A sum of squares for a compass model on a graph of six sites and seven bonds

Each site has a spin ½ with Pauli matrices X, Y, Z, and a string is a product of these. Enclose the lowest eigenvalue E₀ of
  (a) H = Y₁Y₂ + X₁X₃ + Z₂Z₃ + X₂X₄ + Y₃Y₅ + Z₄Z₅ + Y₄Y₆
  (b) H = −2Z₁Z₂ − 3X₁X₃ − 2Y₂Y₃ − 3X₂X₄ − 3Z₃Z₅ − 2X₄X₅ − 4Z₄Z₆
  (c) H = 2X₁X₂ + Z₁Z₃ + Y₂Y₃ + Z₂Z₄ + X₃X₅ + 4Y₄Y₅ + X₄X₆

Bounds are rounded outwards (lower ones down, upper ones up). Unless stated otherwise, percentages come from the rounded numbers as printed.

(a) Giving each term its own lowest eigenvalue, E₀ ≥ −7. The aim is to write the energy as a constant plus squares A†A, whose means cannot be negative. In A†A, two strings with real coefficients leave a cross term only if they commute, and a relative factor i reverses that. Take
  A₁ = 9 + 4Y₁Y₂ + 4X₁X₃ + 4Z₂Z₃ + 4Y₃Y₅
    A₁² = 145 + 72Y₁Y₂ + 72X₁X₃ + 72Z₂Z₃ + 72Y₃Y₅ + 32Y₁Y₂Y₃Y₅
  A₂ = 2Y₁Y₂ − 2Y₃Y₅ − iY₁Z₂X₄ − iY₃Z₄X₅
    A₂†A₂ = 10 − 8Y₁Y₂Y₃Y₅ + 4X₂X₄ + 4Z₄Z₅
  A₃ = 7 + 4X₂X₄ + 4Z₄Z₅ + 5Y₄Y₆
    A₃² = 106 + 56X₂X₄ + 56Z₄Z₅ + 70Y₄Y₆
Let W = A₁² + 4A₂†A₂ + A₃², and compare it with the energy term by term:
operator | coefficient in W | in 72H
Y₁Y₂ | 72 | 72
X₁X₃ | 72 | 72
Z₂Z₃ | 72 | 72
X₂X₄ | 4·4 + 56 = 72 | 72
Y₃Y₅ | 72 | 72
Z₄Z₅ | 4·4 + 56 = 72 | 72
Y₄Y₆ | 70 | 72
Y₁Y₂Y₃Y₅ | 32 + 4·(−8) = 0 | 0
1 | 145 + 4·10 + 106 = 291 | 0
So 72H = W − 291 + 2Y₄Y₆. As ⟨W⟩ ≥ 0 and no string's mean exceeds 1 in size, E₀ ≥ (−291 − 2)/72 = −293/72 ≥ −4.0695.

For an upper bound, start from the uniform mixture with Y₁Y₂ = Y₃Y₅ = Y₄Y₆ = −1. With c = cos θ and s = sin θ, U = exp(iθG/2) has U†PU = cP + i·sPG if P anticommutes with G. Apply U in turn for
  G = Z₂X₃Y₅, c₁ = 15/17, s₁ = −8/17
  G = X₄Z₅Y₆, c₂ = 15/17, s₂ = −8/17
  G = Z₁Y₂X₃, c₃ = 15/17, s₃ = 8/17
  G = X₂Z₄Y₆, c₄ = 12/13, s₄ = 5/13
Only products of the fixed strings have nonzero means in the starting state, so ⟨Y₁Y₂⟩ = −c₁c₃c₄ = −2700/3757, ⟨X₁X₃⟩ = −c₁s₃ = −120/289, ⟨Z₂Z₃⟩ = s₁c₄ = −96/221, ⟨X₂X₄⟩ = −c₂s₄ = −75/221, ⟨Y₃Y₅⟩ = −c₁c₂c₃ = −3375/4913, ⟨Z₄Z₅⟩ = s₂ = −8/17, ⟨Y₄Y₆⟩ = −c₂c₄ = −180/221. This gives ⟨H⟩ = −2700/3757 − 120/289 − 96/221 − 75/221 − 3375/4913 − 8/17 − 180/221 ≤ −3.8796.

Hence −4.0695 ≤ E₀ ≤ −3.8796, a gap of 4.9% of the trial energy's depth below the spectrum's mean (at 0). Numerically (uncertified) E₀ ≈ −3.9926, so the upper bound has 60% of the slack. Of the unrounded lower bound's slack in the ground state, in shares rounded to add up, the squares in turn hold 47%, 22%, 22%, and the leftover terms 9%.

(b) Term by term, E₀ ≥ −19. Take
  A₁ = 6 − 2Z₁Z₂ − 3X₁X₃ − 2Y₂Y₃ − 3Z₃Z₅ − X₂X₅
    A₁² = 63 − 24Z₁Z₂ − 36X₁X₃ − 24Y₂Y₃ − 36Z₃Z₅ − 12X₂X₅ + 12Z₁Z₂Z₃Z₅ + 6X₁X₂X₃X₅
  A₂ = 6 − 3X₂X₄ − 2X₄X₅ − 4Z₄Z₆
    A₂² = 65 − 36X₂X₄ − 24X₄X₅ − 48Z₄Z₆ + 12X₂X₅
  A₃ = Z₁Z₂ − Z₃Z₅
    A₃² = 2 − 2Z₁Z₂Z₃Z₅
Let W = A₁² + A₂² + 6A₃²:
operator | in W | in 12H
Z₁Z₂ | −24 | −24
X₁X₃ | −36 | −36
Y₂Y₃ | −24 | −24
X₂X₄ | −36 | −36
Z₃Z₅ | −36 | −36
X₄X₅ | −24 | −24
Z₄Z₆ | −48 | −48
X₂X₅ | −12 + 12 = 0 | 0
Z₁Z₂Z₃Z₅ | 12 + 6·(−2) = 0 | 0
X₁X₂X₃X₅ | 6 | 0
1 | 63 + 65 + 6·2 = 140 | 0
So 12H = W − 140 − 6X₁X₂X₃X₅. Thus E₀ ≥ (−140 − 6)/12 = −73/6 ≥ −12.1667.

For an upper bound, start from the uniform mixture with Z₁Z₂ = Z₃Z₅ = Z₄Z₆ = 1. Apply U in turn for
  G = Y₁Z₂X₃, c₁ = 15/17, s₁ = −8/17
  G = X₂Y₄Z₆, c₂ = 15/17, s₂ = −8/17
  G = Z₁X₂Y₃, c₃ = 12/13, s₃ = 5/13
  G = Y₄X₅Z₆, c₄ = 40/41, s₄ = −9/41
Then ⟨Z₁Z₂⟩ = c₁c₂c₃ = 2700/3757, ⟨X₁X₃⟩ = −s₁ = 8/17, ⟨Y₂Y₃⟩ = c₁c₂s₃ = 1125/3757, ⟨X₂X₄⟩ = −s₂c₄ = 320/697, ⟨Z₃Z₅⟩ = c₁c₃c₄ = 7200/9061, ⟨X₄X₅⟩ = −c₂s₄ = 135/697, ⟨Z₄Z₆⟩ = c₂c₄ = 600/697. This gives ⟨H⟩ = −2·(2700/3757) − 3·(8/17) − 2·(1125/3757) − 3·(320/697) − 3·(7200/9061) − 2·(135/697) − 4·(600/697) ≤ −11.0398.

Hence −12.1667 ≤ E₀ ≤ −11.0398, a gap of 10% of the trial energy's depth below the spectrum's mean (at 0). Numerically E₀ ≈ −11.7277, so the upper bound has 61% of the slack. The squares hold 18%, 29%, 53%, and the leftover terms 0%.

(c) Term by term, E₀ ≥ −11. Take
  A₁ = 1 + 2X₃X₅ + 2iX₃Y₄Z₅
    A₁†A₁ = 9 + 4X₃X₅ + 8Y₄Y₅
  A₂ = 6 + 8X₁X₂ + 2Z₂Z₄ − 3iY₁X₂Z₃ + 3iX₁Z₂Y₃
    A₂†A₂ = 122 + 96X₁X₂ + 24Z₂Z₄ + 48Z₁Z₃ + 48Y₂Y₃ + 12Y₁Y₂Z₃Z₄
  A₃ = 2 + 10Z₂Z₄ + iY₁X₂Z₃ − 8iZ₂X₄Y₅ + 4iZ₂Y₄X₆
    A₃†A₃ = 185 + 40Z₂Z₄ − 20Y₁Y₂Z₃Z₄ + 160Y₄Y₅ + 80X₄X₆
Let W = 60A₁†A₁ + 5A₂†A₂ + 3A₃†A₃:
operator | in W | in 240H
X₁X₂ | 5·96 = 480 | 480
Z₁Z₃ | 5·48 = 240 | 240
Y₂Y₃ | 5·48 = 240 | 240
Z₂Z₄ | 5·24 + 3·40 = 240 | 240
X₃X₅ | 60·4 = 240 | 240
Y₄Y₅ | 60·8 + 3·160 = 960 | 960
X₄X₆ | 3·80 = 240 | 240
Y₁Y₂Z₃Z₄ | 5·12 + 3·(−20) = 0 | 0
1 | 60·9 + 5·122 + 3·185 = 1705 | 0
So 240H = W − 1705. As ⟨W⟩ ≥ 0, E₀ ≥ −341/48 ≥ −7.1042.

For an upper bound, take these blocks side by side (unnormalized, with Z = 1 on ↑):
  3|↑↑↑⟩ − 3|↑↑↓⟩ − 2|↑↓↑⟩ + 4|↑↓↓⟩ + 4|↓↑↑⟩ − 2|↓↑↓⟩ − 3|↓↓↑⟩ + 3|↓↓↓⟩ on sites 1, 2 and 3, with ⟨Z₂⟩ = 0, ⟨X₃⟩ = ⟨X₁X₂⟩ = −17/19, ⟨Z₁Z₃⟩ = ⟨Y₂Y₃⟩ = −6/19
  3|↑↑↑⟩ − |↑↑↓⟩ + 5|↑↓↑⟩ + 4|↑↓↓⟩ − 4|↓↑↑⟩ − 5|↓↑↓⟩ + |↓↓↑⟩ − 3|↓↓↓⟩ on sites 4, 5 and 6, with ⟨Z₄⟩ = 0, ⟨X₅⟩ = 22/51, ⟨X₄X₆⟩ = −22/51, ⟨Y₄Y₅⟩ = −46/51
A term's mean is the product of its parts' means in the blocks. This gives ⟨H⟩ = 2·(−17/19) − 6/19 − 6/19 + (−17/19)·(22/51) + 4·(−46/51) − 22/51 = −6634/969 ≤ −6.8462.

Hence −7.1042 ≤ E₀ ≤ −6.8462, a gap of 3.8% of the trial energy's depth below the spectrum's mean (at 0). Numerically E₀ ≈ −7.0061, so the upper bound has 62% of the slack. The squares hold 36%, 44%, 20%.